Weighted Anderson clusters for a spin-(2, ½, ½, 3/2) Heisenberg strip with four sites, one square and one pentagon per cell

Each cell n ∈ ℤ has spins aₙ, bₙ, cₙ and dₙ of lengths 2, ½, ½ and 3/2 (ħ = 1), and

H = Σₙ [aₙ·bₙ + aₙ·cₙ + bₙ·dₙ + bₙ·aₙ₊₁ + cₙ·bₙ₊₁ + dₙ·cₙ₊₁].

Bound the ground-state energy per cell, e, by sharing each coupling among its copies in a finite cluster, equally and then optimally.

Gaps come from the printed, rounded bounds.

If the translates of K add up to H, then e is at least K's lowest level. All bounds are verified and rounded outwards. On the consecutive sites b₁, c₁, d₁, a₂, b₂, c₂ (written b₁…c₂), equal shares give

K = a₂·b₂ + a₂·c₂ + b₁·d₁ + b₁·a₂ + c₁·b₂ + d₁·c₂.

The lowest sectors of K begin at −4.731 for total spin ½ (10 multiplets), −5.741 for 3/2 (15), −6.191 for 5/2 (15) and −3.549 for 7/2 (11). So e ≥ −6.191.

On a₁…c₂, equal shares give

K = (1/2) (a₁·b₁ + a₂·b₂ + a₁·c₁ + a₂·c₂) + b₁·d₁ + b₁·a₂ + c₁·b₂ + d₁·c₂.

The lowest sectors of K begin at −5.285 for total spin 3/2 (51 multiplets), −5.482 for 5/2 (56), −5.6961 for 7/2 (47) and −5.197 for 9/2 (32). So e ≥ −5.697.

The lowest multiplet has ⟨a₁·b₁⟩ = −0.82 and ⟨a₂·b₂⟩ = −1.41; ⟨a₁·c₁⟩ = −1.43 and ⟨a₂·c₂⟩ = −1.07. To first order, moving part of a positive coupling to a copy with a higher mean raises the level. Optimizing and rounding gives

K = 0.72 a₁·b₁ + 0.28 a₂·b₂ + 0.36 a₁·c₁ + 0.64 a₂·c₂ + b₁·d₁ + b₁·a₂ + c₁·b₂ + d₁·c₂.

The lowest sectors of K begin at −4.881 for total spin 3/2, −5.206 for 5/2, −5.5434 for 7/2 and −5.534 for 9/2. So e ≥ −5.544. This cluster's −5.542 in the table below uses the shares before rounding.

Matrix-product states of bond dimension χ give e ≤ −4.803 (χ = 2), −5.280 (χ = 4), −5.288 (χ = 8) and −5.290 (χ = 16 to 48). For 8 of the 12 clusters tried, picked by their results, the table has the lower bound with equal shares, that level's total spin, and the bound with optimized shares. A gap is the distance to −5.290 as a fraction of |e| ≈ 5.290.

cluster | spins | states | equal shares | total spin | gap | optimized | gap | time
b₁…c₂ | 6 | 320 | −6.191 | 5/2 | 17% | −6.191 | 17% | 0.01 s
b₁…d₂ | 7 | 1280 | −6.059 | 4 | 15% | −6.057 | 14% | 0.04 s
a₁…c₂ | 7 | 1600 | −5.697 | 7/2 | 7.7% | −5.542 | 4.8% | 0.06 s
c₁…a₃ | 7 | 3200 | −5.724 | 13/2 | 8.2% | −5.724 | 8.2% | 0.02 s
d₁…b₃ | 7 | 3200 | −5.552 | 11/2 | 5.0% | −5.424 | 2.5% | 0.05 s
d₁…c₃ | 8 | 6400 | −5.545 | 5 | 4.8% | −5.415 | 2.4% | 0.1 s
c₁…c₃ | 9 | 12800 | −5.667 | 11/2 | 7.1% | −5.415 | 2.4% | 0.3 s
b₁…c₃ | 10 | 25600 | −5.737 | 5 | 8.4% | −5.413 | 2.3% | 1 s

So −5.413 ≤ e ≤ −5.290. The lower bound comes from the row b₁…c₃, by a separate certificate that is not printed. The cluster b₁…d₂, which cuts a₁·b₁, a₁·c₁, c₀·b₁, d₀·c₁ on the left and b₂·a₃, c₂·b₃, d₂·c₃ on the right, leaves an optimized gap of 0.767, which is 5.7 times the 0.134 of d₁…b₃, which cuts b₁·d₁, b₁·a₂, c₁·b₂ on the left and a₃·c₃, b₃·d₃, b₃·a₄, d₂·c₃ on the right.

On b₁…c₃, the rounded shares below, listed from left to right, prove e ≥ −5.414. This cluster's −5.413 in the table above uses the shares before rounding. At the optimum, some state of the lowest level gives all copies of a term one mean. The means are uncertified.

term | copies' means at equal shares | new shares | common mean at the optimum | trial state
aₙ·bₙ | −1.09, −1.48 | 0.85, 0.15 | −1.056 | −1.118
aₙ·cₙ | −1.25, −1.26 | 0.91, 0.09 | −1.205 | −1.254
bₙ·dₙ | −0.98, −0.88 | 0.02, 0.98 | −0.906 | −0.896
bₙ·aₙ₊₁ | −1.26, −1.11 | 0.02, 0.98 | −1.160 | −1.163
cₙ·bₙ₊₁ | −0.29, 0.07 | 0, 1 | −0.112 | 0.122
dₙ·cₙ₊₁ | −0.99, −0.96 | 0.89, 0.11 | −0.975 | −0.982

With coupling J on dₙ·cₙ₊₁, the cluster a₁…c₂ has these rounded best shares. The upper bounds use χ ≤ 16.

J | equal-share bound | shares of aₙ·bₙ | aₙ·cₙ | e ≥ | e ≤
0.25 | −4.948 | 0.75, 0.25 | 0.5, 0.5 | −4.823 | −4.651
0.5 | −5.173 | 0.75, 0.25 | 0.5, 0.5 | −5.048 | −4.838
1.5 | −6.267 | 0.7, 0.3 | 0.3, 0.7 | −6.109 | −5.807
2 | −6.859 | 0.7, 0.3 | 0.3, 0.7 | −6.682 | −6.360